Contact forces on a line: energy bounds for AAAABB with masses 2 : 1

Particles on a continuous line, at zero total momentum, have H = Σpᵢ²/2mᵢ − Σgᵢⱼ δ(xᵢ − xⱼ), with ħ = 1, masses m_A = 2 and m_B = 1, and couplings g_AA = 1, g_AB = 3 and g_BB = −1. Like particles are bosons. Bound the bottom E of the spectrum of AAAABB, and test its stability.

Bounds given as decimals are rounded outwards (lower ones down, upper ones up), and decimal values of ε down. Percentages come from the printed numbers.

Pairs. If the kinetic energy is shared out as Σaᵢⱼpᵢⱼ², with pᵢⱼ conjugate to xᵢ − xⱼ, each attractive pair contributes at least −g²/4a. With μ the reduced mass, the naive a = 1/(10μ) drops the pairs' overall motion, and Hall and Post's a = (mᵢ + mⱼ)/(2μΣm) does not. Their optimized version also mixes spectators' momenta into each pᵢⱼ (particles are numbered alphabetically). Percentages are gaps to the best upper bound, relative to its size.
The attractive pairs AA and AB get a = (1/10, 3/20) and E ≥ 6 × (−5/2) + 8 × (−15) = −135 (162%), or a = (1/5, 9/40) and E ≥ 6 × (−5/4) + 8 × (−10) = −175/2 (70%). With p₁₂ = (p₁ − p₂)/2 and p₁₅ = (p₁ − p₅)/2 + (1/31)(p₂ + p₃ + p₄) + (7/62)p₆, the shares can be a = (0.10449, 0.33252), rounded down, and E ≥ −68.49 (33%).

Orderings. Cut space into the orderings of the particles, and split each contact's g into shares y and y′ for the two orderings that meet there. In one ordering, give the particles numbers u that step up by y from left to right. Completing the squares |∂ᵢΨ + 2mᵢuᵢΨ|², with Σmu shifted to 0, absorbs those shares and leaves the energy ε = −2[Σmu² − (Σmu)²/Σm], so E ≥ min ε. One choice is y = g/2. Another is Barta's, 2mᵢuᵢ = −∂ᵢ ln ψ for ψ = exp(−Σκᵢⱼ|xᵢ − xⱼ|) with κ = μg, and then ε is ψ's local energy. Mirror images are counted together.
Here κ = 1 (AA), 2 (AB) and −1/2 (BB).
ordering | ε for y = g/2 | 2mu from ψ | its ε
AAAABB | −361/20 | −7, −5, −3, −1, 17/2, 15/2 | −341/4
AAABAB | −349/5 | −7, −5, −3, 9/2, 3, 15/2 | −245/4
AAABBA | −649/20 | −7, −5, −3, 9/2, 7/2, 7 | −197/4
AABAAB | −1441/20 | −7, −5, 1/2, 1, 3, 15/2 | −197/4
AABABA | −601/5 | −7, −5, 1/2, 1, 7/2, 7 | −149/4
AABBAA | −149/4 | −7, −5, 1/2, −1/2, 5, 7 | −149/4
ABAAAB | −286/5 | −7, −7/2, −1, 1, 3, 15/2 | −197/4
ABAABA | −389/4 | −7, −7/2, −1, 1, 7/2, 7 | −149/4
BAAAAB | −101/4 | −15/2, −3, −1, 1, 3, 15/2 | −245/4
Halving is limited by AABABA, where u = (0, 1/2, 2, 7/2, 5, 13/2) and E ≥ −2[277/2 − 28²/10] = −601/5 (133%). Barta's choice is limited by AAAABB, and gives E ≥ −341/4 (65%).

Best shares. Maximizing min ε, with y + y′ ≥ g at each contact, is a convex problem, whose solution is rounded here. The last column compares its multipliers with the orderings' probabilities in the best one-term trial state, each rounded so that they add up to 1.
ordering | y | ε | probability
AAAABB | 0.5, 0.5, 0.5, 3.33, −0.5 | −52.20 | 0.129 / 0.093
AAABAB | 0.5, 0.5, 2.26, −0.33, 2.08 | −52.11 | 0.138 / 0.118
AAABBA | 0.5, 0.5, 2.61, −0.5, 0.92 | −52.15 | 0.101 / 0.104
AABAAB | 0.5, 1.27, 0.74, 0.5, 2.33 | −52.40 | 0.148 / 0.148
AABABA | 0.5, 1.52, 0.39, 1.22, 0.67 | −52.15 | 0.110 / 0.131
AABBAA | 0.5, 1.78, −0.5, 1.78, 0.5 | −51.95 | 0.048 / 0.055
ABAAAB | 0.32, 1.73, 0.5, 0.5, 2.5 | −52.21 | 0.163 / 0.175
ABAABA | 0.5, 1.48, 0.5, 1.48, 0.5 | −52.26 | 0.063 / 0.077
BAAAAB | 2.68, 0.5, 0.5, 0.5, 2.68 | −52.06 | 0.100 / 0.099
So E ≥ −52.40, and with six decimals in y, E ≥ −52.19 (1.3%, 0.1 s).

Upper bounds. The state exp(−Σ c × gap between neighbours) is continuous if each rate c depends only on the two groups that the gap separates, and an ordering then has weight Π1/c, as does its mirror image.
Barta's ψ has c = 7 (A|AAABB), 15/2 (B|AAAAB), 12 (AA|AABB), 21/2 (AB|AAAB), 16 (BB|AAAA), 15 (AAA|ABB) and 23/2 (AAB|AAB), and the weighted mean of its ε gives E ≤ −50.38. Rates (7.8, 6.9, 13, 11, 14, 15, 12) give −51.13, and a sum of six such terms gives −51.52 (8.5 s).

Result. The same method bounds the fragments, whose energies are the break-up thresholds. For the whole cluster, −52.19 ≤ E ≤ −51.52. The thresholds obey E(AAABB) ≥ −31.40, E(AAAAB) ≥ −28.04, E(AAAB) + E(AB) ≥ −19.61 and E(AAB) + E(AAB) ≥ −16.84, and the rest are no lower than the last, so AAAABB is stable by at least 20.